Bound states of a waveguide link with two leads

· · · · A · ·
· · · · B C D
↑ · · E F · ·
G H I J · · ·
K L · M N · ·
· · · · O → ·

A to O are unit squares. Each arrow continues its row or column to infinity. With hard walls, bound the eigenvalues λₙ of −∇² below the continuum.

Bounds are rounded outwards (lower ones down, upper ones up). Gaps and binding energies come from the printed numbers.

The leads are 1 wide, so the continuum's edge is π² = 9.869604. Cutting off the leads and separating these pieces, with Neumann conditions on all sides that aren't entirely wall, can only lower any level that lies below the edge:

piece | size | hard on | levels/π²
A | 1×1 | left, right, top | too high: 1 + (1/2)² = 5/4
B | 1×1 | left | (1/2)² + 0 = 1/4; too high: (1/2)² + 1 = 5/4
CD | 2×1 | right, bottom, top | too high: (1/4)² + 1 = 17/16
EJM | 1×3 | bottom, top | 0 + (1/3)² = 1/9; 0 + (2/3)² = 4/9; too high: 0 + 1 = 1
F | 1×1 | right, bottom | (1/2)² + (1/2)² = 1/2; too high: (1/2)² + (3/2)² = 5/2
GHKL | 2×2 | left, bottom | (1/4)² + (1/4)² = 1/8; (1/4)² + (3/4)² = 5/8; (3/4)² + (1/4)² = 5/8; too high: (3/4)² + (3/4)² = 9/8
I | 1×1 | bottom, top | too high: 0 + 1 = 1
NO | 1×2 | bottom, top | 0 + (1/2)² = 1/4; too high: 0 + 1 = 1

With eight values below 1, at most eight levels lie there. Hard walls around GHKL (2×2, with 1/2) prove at least one.

Cut each lead off. A hard wall at the cut raises the levels. A Robin wall with the coefficient κ = √(t − ε), where t is that lead's threshold, can only lower any level that lies below the energy ε. With ε at the edge, finite elements (Lehmann–Goerisch from below, Ritz from above) bracket the count:

lead kept, in widths | Robin levels ≥ | hard levels ≤ | count | time
0 | 4.229, 7.110, 7.583, 8.047, 9.416, 9.918 | 4.699, 7.197, 7.787, 9.154, 10.09 | 4 to 5 | 0.5 s
1/2 | 4.467, 7.172, 7.734, 8.417, 9.613, 9.933 | 4.507, 7.183, 7.762, 8.753, 10.01 | 4 to 5 | 0.6 s
3/2 | 4.486, 7.177, 7.748, 8.550, 9.693, 9.925 | 4.488, 7.179, 7.751, 8.585, 9.887 | 4 to 5 | 0.7 s

Putting ε at each level gives the lower bounds below, and trial tails that decay at the rate κ give the upper ones. Binding is the edge minus the upper bound.

n | κ | lower | upper | binding/edge | gap/binding
1 | 2.319 | 4.48700 | 4.48703 | 54.5% | 0.00056%
2 | 1.64 | 7.17792 | 7.17820 | 27.3% | 0.010%
3 | 1.455 | 7.74914 | 7.74970 | 21.5% | 0.026%
4 | 1.14 | 8.56728 | 8.56761 | 13.2% | 0.025%
5 | 0.3358 | 9.75666 | 9.75675 | 1.14% | 0.080%

So exactly five levels lie below the edge, and the hard walls miss one. The maps give the trial probabilities in percent (uncertified), with the sign of ψ, or ± where both signs matter.

n = 1, with 1% in the leads:
 ·  ·  ·  · <1  ·  ·
 ·  ·  ·  · <1 <1 <1
 ·  ·  · <1 <1  ·  ·
27 29  1 <1  ·  ·  ·
20 22  · <1 <1  ·  ·
 ·  ·  ·  · <1  ·  ·

n = 2, with under 1% in the leads:
  ·   ·   ·   ·  +1   ·   ·
  ·   ·   ·   · +10  +2  <1
  ·   ·   · +16 +11   ·   ·
 <1  <1  +7 +35   ·   ·   ·
 <1  <1   · +12  +5   ·   ·
  ·   ·   ·   ·  +1   ·   ·

n = 3, with 1% in the leads:
  ·   ·   ·   ·  +5   ·   ·
  ·   ·   ·   · +40 +10  <1
  ·   ·   ·  ±1 +13   ·   ·
 <1  <1  −2  −9   ·   ·   ·
 <1  <1   ·  −9  −7   ·   ·
  ·   ·   ·   ·  −3   ·   ·

n = 4, with 10% in the leads:
  ·   ·   ·   ·  +1   ·   ·
  ·   ·   ·   ·  +5  +2  <1
  ·   ·   ·  −6  ±1   ·   ·
 <1  −1  −4 −10   ·   ·   ·
 <1  <1   ·  +5 +27   ·   ·
  ·   ·   ·   · +28   ·   ·

n = 5, with 46% in the leads:
  ·   ·   ·   ·  <1   ·   ·
  ·   ·   ·   ·  −1  −1  <1
  ·   ·   ·  +3  +1   ·   ·
+24 −10  −4  <1   ·   ·   ·
 ±1  −9   ·  <1  <1   ·   ·
  ·   ·   ·   ·  <1   ·   ·